Two qubits with XX coupling, and one mode with rotating-wave coupling

With Pauli matrices X, Y, Z and an untruncated oscillator a, in units of a's quantum,
H = 1.5(Z₁ + Z₂) − 0.5X₁X₂ + a†a + [(X₁ − iY₁)a† + h.c.].
Bound the ground energy E from below, by sums of squares and by constraints on the ground state's moments.

Bounds are rounded outwards (lower ones down, upper ones up). Gaps and percentages come from the printed numbers.

H is real and commutes with Z₁Z₂(−1)^(a†a). A Ritz state with up to 4 quanta gives E ≤ −3.28869689, which is S ≈ 0.247 below the uncoupled level at −3.0414. Dropping the square A†A with A = X₁ − iY₁ + a leaves −2 − 0.5Z₁ + 1.5Z₂ − 0.5X₁X₂, so E ≥ −4.0616, a gap of 3.1 S.

Any other squares A†A may be dropped too, if what remains acts on the qubits alone. Letting A combine a, a† and qubit operators of the same symmetry gives −3.6360, closing 55% of that gap. Further terms in A, the best pair first, with the runners-up in brackets:
Z₁a and Z₁a†: −3.28939, 99.9% closed (in their place, the pair with Z₁Z₂a would reach about −3.30164 and that with Y₁Y₂a −3.59652).

Pruned and rounded, such a certificate is H = R + Σ Qᵢⱼvᵢ†vⱼ, with Q positive semidefinite and given by its lower triangle:
v = (X₁, iY₁, a, a†, Z₁a, Z₁a†),
Q = [0.71; −0.58, 0.71; 0.4, −0.4, 0.33; 0.1, 0.1, 0, 0.17; −0.4, 0.4, −0.17, 0, 0.33; 0.1, 0.1, 0, 0.17, 0, 0.17].
Expanding reproduces H's terms with oscillators, here up to adjoints:
X₁a: 0.4 + 0.1 + 0.4 + 0.1 = 1
iY₁a: 0.4 + 0.1 + 0.4 + 0.1 = 1
a†a: 0.33 + 0.17 + 0.33 + 0.17 = 1
Z₁a†a: −2·0.17 + 2·0.17 = 0
What remains is R = −1.76 + 1.5Z₂ − 0.5X₁X₂, whose lowest eigenvalue gives E ≥ −3.342. This short version closes 93% of the first gap.

Allowing every A that is linear in the oscillator is the same as minimizing ⟨H⟩ over moments of degree 2 with all ⟨A†A⟩ ≥ 0, and gives −3.28869701. An eigenstate also has ⟨[H, O]⟩ = 0.
A ground state has ⟨O†[H, O]⟩ ≥ 0 as well, since O cannot lower its energy. One case limits the fourth moment:
O = a²: ⟨2X₁a†²a − 2iY₁a†²a + 2a†²a²⟩ ≤ 0.

In the table O runs over the products whose commutator fits the degree, and ⟨Oᵢ†[H, Oⱼ]⟩ is a positive matrix. A row keeps the bound from a subset of its constraints if that came out higher.
constraints | moments | lower bound | gap/S | time
degree 2: squares | 27 | −3.28869701 | 4.9e-7 | 10 ms
and [H, O] | 27 | −3.28869693 | 1.6e-7 | 10 ms
and O†[H, O] | 27 | −3.28869692 | 1.2e-7 | 30 ms
degree 4: squares alone | 65 | −3.28869701 | 4.9e-7 | 20 ms
and O†[H, O] for O = a² | 65 | −3.28869693 | 1.6e-7 | 30 ms
and [H, O] | 65 | −3.28869692 | 1.2e-7 | 30 ms
and O†[H, O] | 65 | −3.28869692* | 1.2e-7 | 0.1 s
*Proved, but the solver was too inaccurate to tell whether these constraints give more.
Squares of degree 4 alone gain nothing, as their quartic terms cannot cancel. The solver's residuals are bounded with the ground state's ‖aᵏψ‖ ≤ 2ᵏ, which follows from taking those powers for O. Maximizing ⟨H⟩ under the last row's constraints gives E ≤ −3.2886967 with no trial state.

With ⟨H⟩ held below the Ritz bound, the sixth row encloses these moments of the equal mixture of ground states:
moment | first row's optimum (uncertified) | proved
⟨Z₁⟩ | −0.438 | [−0.4380, −0.4379]
⟨Z₂⟩ | −0.973 | [−0.9732, −0.9731]
⟨X₁X₂⟩ | 0.209 | [0.2088, 0.2089]
⟨X₁a⟩ | −0.468 | [−0.4681, −0.4680]
⟨iY₁a⟩ | −0.426 | [−0.4260, −0.4259]
⟨a²⟩ | 0.042 | [0.0420, 0.0421]
⟨a†a⟩ | 0.720 | [0.7203, 0.7204]